Relaxation rate of a birth–death process with cooperatively repressed production

A count n = 0, 1, 2, … rises by one at rate b(n) = 50/(n² + 1) (cooperatively repressed production) and falls by one at rate d(n) = n + 6n/(n + 2) (decay + Michaelis–Menten removal). Bound the generator's gap Δ, with no cut-off on n.

Bounds are rounded outwards (lower ones down, upper ones up), and the constant B in Hardy's inequality is rounded up. Percentages come from the printed bounds.

For any observable f, the differences f(n+1) − f(n) decay under a tridiagonal matrix whose row n is −d(n), a(n) = b(n) + d(n+1), −b(n+1). Constants drop out, so its lowest level is Δ. A positive trial vector with successive ratios v(n) gives Chen's Barta-type bound Δ ≥ inf κ(n), κ = a(n) − d(n)/v(n−1) − b(n+1)v(n).
With v = 1, κ = (n⁶ + 7n⁵ + 31n⁴ + 153n³ + 616n² + 896n + 336)/[(n + 2)(n + 3)(n² + 1)(n² + 2n + 2)], and runs 28, 17, 6.6, 294/85, 2.30, 1.79, …. Its infimum is the limit n → ∞, so Δ ≥ 1.
With v = 5/3, κ = (6n⁷ + 93n⁶ + 399n⁵ + 463n⁴ + 371n³ + 6160n² + 11228n + 2040)/[15(n + 2)(n + 3)(n² + 1)(n² + 2n + 2)], and runs 34/3, 173/15, 79/15, 4.138, 4.222, 4.599, …. Its least value is at n = 3, so Δ ≥ 4.13.

From π(n+1)/π(n) = b(n)/d(n+1), the equilibrium π runs 0.0030, 0.050, 0.248, 0.375, 0.235, 0.074, 0.014, …, with median 3. Hardy's inequality gives Δ ≥ 1/(4B), where B is the largest product of a tail's probability and the resistance Σ1/(πb) between it and the median. From the unrounded π, the largest on each side are 0.300 × 0.404 for n ≤ 2 and 0.0896 × 1.98 for n ≥ 5. So Δ ≥ 1/(4 × 0.178) ≥ 1.40.

To force κ ≥ x, take p(n) = b(n+1)v(n) from the pivots p(n) = a(n) − x − b(n)d(n)/p(n−1):
n | b | d | a | p at x = 4.5, rounded down | at 4.6, up
0 | 50 | 0 | 53 | 48.5 | 48.4
1 | 25 | 3 | 30 | 23.9 | 23.9
2 | 10 | 5 | 16.6 | 10 | 9.91
3 | 5 | 6.6 | 13 | 5.2 | 5.08
4 | 50/17 | 8 | 1455/119 | 3.2 | 3
5 | 25/13 | 65/7 | 323/26 | 2.34 | 1.88
6 | 50/37 | 10.5 | 1445/111 | – | 0.871
7 | 1 | 35/3 | 13.8 | – | −4.19
As p(5) ≥ (3/2)b(6), continue with v = 3/2. Then κ(6 + j) − 4.5 ≥ (2j⁷ + 89j⁶ + 1643j⁵ + 16039j⁴ + 86793j³ + 245138j² + 282396j + 14400)/[6(j + 8)(j + 9)(j² + 12j + 37)(j² + 14j + 50)] ≥ 0, so Δ ≥ 4.5. The pivot −4.19 shows that a finite block has a level at or below 4.6, so Δ ≤ 4.6.

The same two tests, with x optimized:
pivots kept | tail v | Δ ≥ | Δ ≤ | width over the best upper bound | seconds
2 | 13/8 | 4.15 | 27.2 | 505% | 0.4
3 | 13/8 | 4.15 | 13.3 | 200% | 0.4
5 | 13/8 | 4.512 | 5.66 | 25% | 0.4
6 | 14/9 | 4.550 | 4.87 | 7.0% | 0.4
8 | 7/5 | 4.56618 | 4.5746 | 0.18% | 0.4
9 | 11/8 | 4.56632 | 4.56711 | 0.017% | 0.4
11 | 9/7 | 4.56634 | 4.56635 | <0.001% | 0.4

So 4.56634 ≤ Δ ≤ 4.56635, a width of under 0.001% of the upper bound. Hardy reaches 31% of that bound, and v = 5/3 reaches 90%. The test function n has ⟨b⟩/Var n ≈ 6.60/1.15, about 1.26 times that bound (uncertified).